Extended Bose–Hubbard model on the comb at filling 1

Each site of the infinite comb (a backbone of A sites, each with one B site hanging from it) holds any number of bosons, n = b†b. An A site (1/2 of all) has 2 backbone bonds and 1 tooth bond, and a B site has 1 tooth bond.
H = −Σ_backbone K_ij − 3 Σ_tooth K_ij + 2 Σ_backbone n_i n_j + 6 Σ_tooth n_i n_j + Σ u_i, with K_ij = b_i†b_j + h.c. and u = 4n(n − 1).
Bound e, the lowest energy per site at mean density ⟨n⟩ = 1.

Bounds and percentage ranges are rounded outwards (lower ends down, upper ends up). Gaps and other percentages come from the printed numbers.

Anderson's bound writes H as a sum of overlapping cluster Hamiltonians h, each at least its lowest level. A chemical potential handles the density: replacing u by v = u − 4.2n shifts e by −4.2. Each h conserves N = Σ n, so small N can be diagonalized (levels at or near the minimum are rounded down, to certified floors). For the tail of large N, h is bounded by a sum of one-site floors, since ±K_ij ≤ n_i + n_j, and n_i n_j ≥ 0.
A backbone bond has h = −K₁₂ + 2n₁n₂ + 0.2(v₁ + v₂). On |1, 1⟩, |2, 0⟩ (symmetrized) it is [0.32, −2; −2, −0.08]. For N = 0…5 the lowest levels are 0, −1.84, −1.89, −0.153, 3.366, 8.659. For whole n the floor is 0.8n² − 2.64n ≥ 2n − 6.72 on each end, so h ≥ 2N − 13.44, which is at least −1.44 from N = 6 on.
A tooth bond, from A to B, has h = −3K₁₂ + 6n₁n₂ + 0.6v₁ + v₂. On |0, 2⟩, |1, 1⟩, |2, 0⟩ it is [−0.4, −3√2, 0; −3√2, −0.72, −3√2; 0, −3√2, −0.24]. For N = 0…5 the lowest levels are 0, −6.475, −6.5239, −0.741, 10.446, 26.773. For whole n the floor is 2.4n² − 7.92n ≥ 9n − 29.28 on A and 4n² − 11.2n ≥ 9n − 24.6 on B, so h ≥ 9N − 53.88, which is at least 0.12 from N = 6 on.
So e ≥ 4.2 + 1/2 × (−1.89) + 1/2 × (−6.5239) ≥ −0.007.

For the star of bonds around an A site, let h be 0.92u − 6.93n at the centre, plus the mean of 0.08u − 1.25n − K + 2n n_centre over its 2 backbone neighbours, plus u − 8.18n − 3K + 6n n_centre for its tooth neighbour. For N = 0…7 the lowest levels are 0, −10.639, −14.506, −14.634, −14.641, −14.53, −14.325, −14.007, and none is below −13.585 from there to N = 27. For whole n the floor is 3.68n² − 14.61n ≥ 2n − 18.5 on the centre, 0.16n² − 1.285n ≥ 2n − 16.85 on each of 2 tips and 4n² − 15.18n ≥ 2n − 18.36 on one tip, so h ≥ 2N − 70.56, which is at least −14.56 from N = 28 on. The stars add up to H with u replaced by u − 8.18n, so e ≥ 8.18 + 1/2 × (−14.641) ≥ 0.859.

Trial states bound e from above. The best Gutzwiller product of one-site states that was found has probabilities P(0), P(1), … ≈ 0.369, 0.521, 0.104, 0.006, <0.001, … with |⟨b⟩| = 0.81 on A, and 0.063, 0.640, 0.279, 0.018, <0.001, … with |⟨b⟩| = 0.92 on B. From its unrounded amplitudes, on-site energy 1.827, neighbours' interaction 3.367 and hopping −2.914 give e ≤ 2.280. Products of clusters of 2 sites, holding all the tooth bonds, give 1.135. Matrix-product states of bond dimension 2, 4, 8 and 12 give 1.374, 0.978, 0.968 and 0.967.

In the table, a cluster's bonds first have equal weights within a class, each with its share of its ends. Then each u, n, K_ij and n_i n_j gets its own weight. The chemical potential is optimized for every entry. Sectors up to the listed N (lower for a row's smaller clusters) are certified one by one, on symmetric states, which hold the lowest level by Perron–Frobenius. A double star is a bond and every bond that touches it. An asterisk means that the tail's floor is reached, so a higher N could do better. Gaps from the reweighted bounds to 0.967 are relative to T = 3.15, the size of the hopping energy in the matrix-product state.
clusters | sites | N ≤ | states in the largest sector | e ≥ (equal) | e ≥ (reweighted) | gap | seconds
bonds | 2, 2 | 24 | 25 | −0.007 | −0.001 | 31% | 0.3
stars | 4 | 26 | 1925 | 0.804 | 0.860* | 3.4% | 3
sections 2 sites long | 4 | 12 | 231 | 0.799 | 0.799 | 5.3% | 0.2
sections 3 sites long | 6 | 28 | 119288 | 0.881 | 0.921 | 1.5% | 200
double stars | 6, 4 | 28 | 118728 | 0.828 | 0.912* | 1.7% | 230

Once averaged over the lattice's symmetries, a state has the same ⟨n⟩, ⟨u⟩ and ⟨K⟩ throughout each class, and reweighting exploits that. The optimum of the equally weighted sections 3 sites long has these uncertified averages:
part | averages | its best share of the class's u or K
α: 2 A sites of degree 2 | ⟨n⟩ = 0.77, ⟨u⟩ = 1.17 | 0.25
β: 2 B sites of degree 1 | ⟨n⟩ = 1.23, ⟨u⟩ = 2.86 | 0.18
γ: 1 A site of degree 3 | ⟨n⟩ = 0.77, ⟨u⟩ = 1.14 | 0.75
δ: 1 B site of degree 1 | ⟨n⟩ = 1.22, ⟨u⟩ = 2.64 | 0.82
2 tooth bonds α–β | ⟨K⟩ = 1.91 | 0.24
2 backbone bonds α–γ | ⟨K⟩ = 0.89 | 1.00
1 tooth bond γ–δ | ⟨K⟩ = 1.86 | 0.76
After reweighting, ⟨u⟩ = 1.11 on A sites, ⟨u⟩ = 2.83 on B sites, ⟨K⟩ = 1.90 on tooth bonds and ⟨K⟩ = 0.83 on backbone bonds. Leaving the weights of n, of u or of the bonds unoptimized gives 0.894, 0.886 or 0.883. With all weights free, also making equivalent sites agree on every P(n) up to n = 4 adds nothing visible. At the reweighted optimum (0.921) the 6-site cluster has N = 6. Thus 0.921 ≤ e ≤ 0.967, and the Gutzwiller bound is too high by 41% to 44% of T.

With the hopping scaled by s, using reweighted stars:
s | e ≥ | Gutzwiller e ≤ | its largest |⟨b⟩|
1/4 | 3.082 | 3.501 | 0
1/2 | 2.426 | 3.472 | 0.58
3/4 | 1.684 | 2.973 | 0.89
5/4 | 0.007 (limited by the tail) | 1.520 | 0.95
3/2 | −0.887 (limited by the tail) | 0.704 | 0.96
2 | −2.748 (limited by the tail) | −1.050 | 0.96
As e is concave in s, the true hopping energy at s = 1 is at least (−0.887 − 0.967)/0.5 = −3.708 and at most (0.967 − 2.426)/0.5 = −2.918.